A rank-one comparison for the transverse-field Ising model on a graph of five sites and six bonds

Each site has a spin ½ with Pauli matrices X, Y, Z, and a string is a product of these. Enclose the lowest eigenvalue E₀ of
  (a) H = Z₁Z₂ + Z₁Z₃ + 2Z₂Z₃ − Z₂Z₄ − Z₃Z₄ − Z₄Z₅ − 4X₁ − 4X₂ − 4X₃ − 5X₄ − 5X₅
  (b) H = 2Z₁Z₂ + 2Z₁Z₃ + Z₂Z₃ + Z₂Z₄ + Z₃Z₄ + Z₄Z₅ − 6X₁ − 5X₂ − 5X₃ − 6X₄ − 5X₅
  (c) H = −Z₁Z₂ − Z₁Z₃ + Z₂Z₃ + 2Z₂Z₄ + 2Z₃Z₄ + Z₄Z₅ − 2X₁ − 2X₂ − 2X₃ − 3X₄ − 3X₅

Bounds, including intermediate ones, are rounded outwards (lower ones down, upper ones up). Percentages come from the rounded numbers as printed.

(a) Write H = T + V, with T the field. Flipping all spins changes neither. In the Z basis and in binary order from all up, with the first spin kept up, V = 1, 3, 7, 5, −3, −1, −1, −3, −3, −1, −1, −3, 1, 3, −1, −3. Adding the two minima gives E₀ ≥ −22 − 3 = −25.

By Perron–Frobenius the ground state is even under that flip, and an even excitation of T's ground state φ reverses at least two X's. In the even sector, T's lowest level is −22 and its next is Δ = 2(4 + 4) = 16 higher, so there T ≥ −6 − 16|φ⟩⟨φ|. With D = V + 16.49, this gives H + 22.49 ≥ D − Δ|φ⟩⟨φ|. As D is positive, the right side is nonnegative just when ⟨φ|D⁻¹|φ⟩ ≤ 1/Δ, and φ weights all configurations equally. Counting equal values of V together, 16⟨φ|D⁻¹|φ⟩ is
  5/13.49 + 5/15.49 + 2/17.49 + 2/19.49 + 1/21.49 + 1/23.49 ≤ 0.9996 ≤ 16/16,
which proves E₀ ≥ −22.49.

For an upper bound, take these blocks side by side (unnormalized, with Z = 1 on ↑):
  4|↑↑↑⟩ + 6|↑↑↓⟩ + 6|↑↓↑⟩ + 5|↑↓↓⟩ + 5|↓↑↑⟩ + 6|↓↑↓⟩ + 6|↓↓↑⟩ + 4|↓↓↓⟩ on sites 1, 2 and 3, with ⟨X₁⟩ = 112/113, ⟨X₂⟩ = ⟨X₃⟩ = 108/113, ⟨Z₂⟩ = ⟨Z₃⟩ = 0, ⟨Z₁Z₂⟩ = ⟨Z₁Z₃⟩ = −9/113, ⟨Z₂Z₃⟩ = −31/113
  |↑↑⟩ + |↑↓⟩ + |↓↑⟩ + |↓↓⟩ on sites 4 and 5, with ⟨X₄⟩ = ⟨X₅⟩ = 1, ⟨Z₄⟩ = ⟨Z₄Z₅⟩ = 0
A term's mean is the product of its parts' means in the blocks. This gives ⟨H⟩ = −9/113 − 9/113 + 2·(−31/113) − 4·(112/113) − 4·(108/113) − 4·(108/113) − 5 − 5 = −2522/113 ≤ −22.3185.

Hence −22.49 ≤ E₀ ≤ −22.3185, a gap of 54% of the trial energy's depth below the lowest level of the field alone (at −22). Numerically (uncertified) E₀ ≈ −22.4581, so the upper bound has 81% of the slack.

(b) Now V = 8, 6, 2, 4, 0, −2, −2, 0, 0, −2, −2, 0, −4, −6, −2, 0. Adding the two minima gives E₀ ≥ −27 − 6 = −33.

In the even sector, T's lowest level is −27 and its next is Δ = 2(5 + 5) = 20 higher, so there T ≥ −7 − 20|φ⟩⟨φ|. With D = V + 20.55, this gives H + 27.55 ≥ D − Δ|φ⟩⟨φ|. Then 16⟨φ|D⁻¹|φ⟩ is
  1/14.55 + 1/16.55 + 5/18.55 + 5/20.55 + 1/22.55 + 1/24.55 + 1/26.55 + 1/28.55 ≤ 0.7998 ≤ 16/20,
which proves E₀ ≥ −27.55.

For an upper bound, take these blocks side by side:
  3|↑↑↑⟩ + 4|↑↑↓⟩ + 4|↑↓↑⟩ + 4|↑↓↓⟩ + 4|↓↑↑⟩ + 4|↓↑↓⟩ + 4|↓↓↑⟩ + 3|↓↓↓⟩ on sites 1, 2 and 3, with ⟨X₁⟩ = ⟨X₂⟩ = ⟨X₃⟩ = 56/57, ⟨Z₂⟩ = ⟨Z₃⟩ = 0, ⟨Z₁Z₂⟩ = ⟨Z₁Z₃⟩ = ⟨Z₂Z₃⟩ = −7/57
  |↑↑⟩ + |↑↓⟩ + |↓↑⟩ + |↓↓⟩ on sites 4 and 5, with ⟨X₄⟩ = ⟨X₅⟩ = 1, ⟨Z₄⟩ = ⟨Z₄Z₅⟩ = 0
This gives ⟨H⟩ = 2·(−7/57) + 2·(−7/57) − 7/57 − 6·(56/57) − 5·(56/57) − 5·(56/57) − 6 − 5 = −82/3 ≤ −27.3333.

Hence −27.55 ≤ E₀ ≤ −27.3333, a gap of 65% of the trial energy's depth below the lowest level of the field alone (at −27). Numerically E₀ ≈ −27.4956, so the upper bound has 75% of the slack.

(c) Now V = 4, 2, −6, −4, 0, −2, −2, 0, 0, −2, −2, 0, 0, −2, 6, 8. Adding the two minima gives E₀ ≥ −12 − 6 = −18.

In the even sector, T's lowest level is −12 and its next is Δ = 2(2 + 2) = 8 higher, so there T ≥ −4 − 8|φ⟩⟨φ|. With D = V + 9.31, this gives H + 13.31 ≥ D − Δ|φ⟩⟨φ|. Then 16⟨φ|D⁻¹|φ⟩ is
  1/3.31 + 1/5.31 + 5/7.31 + 5/9.31 + 1/11.31 + 1/13.31 + 1/15.31 + 1/17.31 ≤ 1.9982 ≤ 16/8,
which proves E₀ ≥ −13.31.

For an upper bound, start from the state with X₁ = X₂ = X₃ = X₄ = X₅ = 1. With c = cos θ and s = sin θ, U = exp(iθG/2) has U†PU = cP + i·sPG if P anticommutes with G. Apply U in turn for
  G = Y₂Z₄, c₁ = 12/13, s₁ = −5/13
  G = Z₃Y₄, c₂ = 24/25, s₂ = −7/25
  G = Y₁Z₂, c₃ = 24/25, s₃ = 7/25
  G = Y₁Z₃, c₄ = 24/25, s₄ = 7/25
Only products of the fixed strings have nonzero means in the starting state, so ⟨Z₁Z₂⟩ = s₃c₄ = 168/625, ⟨Z₁Z₃⟩ = c₃s₄ = 168/625, ⟨Z₂Z₃⟩ = ⟨Z₄Z₅⟩ = 0, ⟨Z₂Z₄⟩ = s₁c₂ = −24/65, ⟨Z₃Z₄⟩ = c₁s₂ = −84/325, ⟨X₁⟩ = c₃c₄ = 576/625, ⟨X₂⟩ = c₁c₃ = 288/325, ⟨X₃⟩ = c₂c₄ = 576/625, ⟨X₄⟩ = c₁c₂ = 288/325, ⟨X₅⟩ = 1. This gives ⟨H⟩ = −168/625 − 168/625 + 2·(−24/65) + 2·(−84/325) − 2·(576/625) − 2·(288/325) − 2·(576/625) − 3·(288/325) − 3 ≤ −12.9101.

Hence −13.31 ≤ E₀ ≤ −12.9101, a gap of 44% of the trial energy's depth below the lowest level of the field alone (at −12). Numerically E₀ ≈ −13.0487, so the lower bound has 65% of the slack.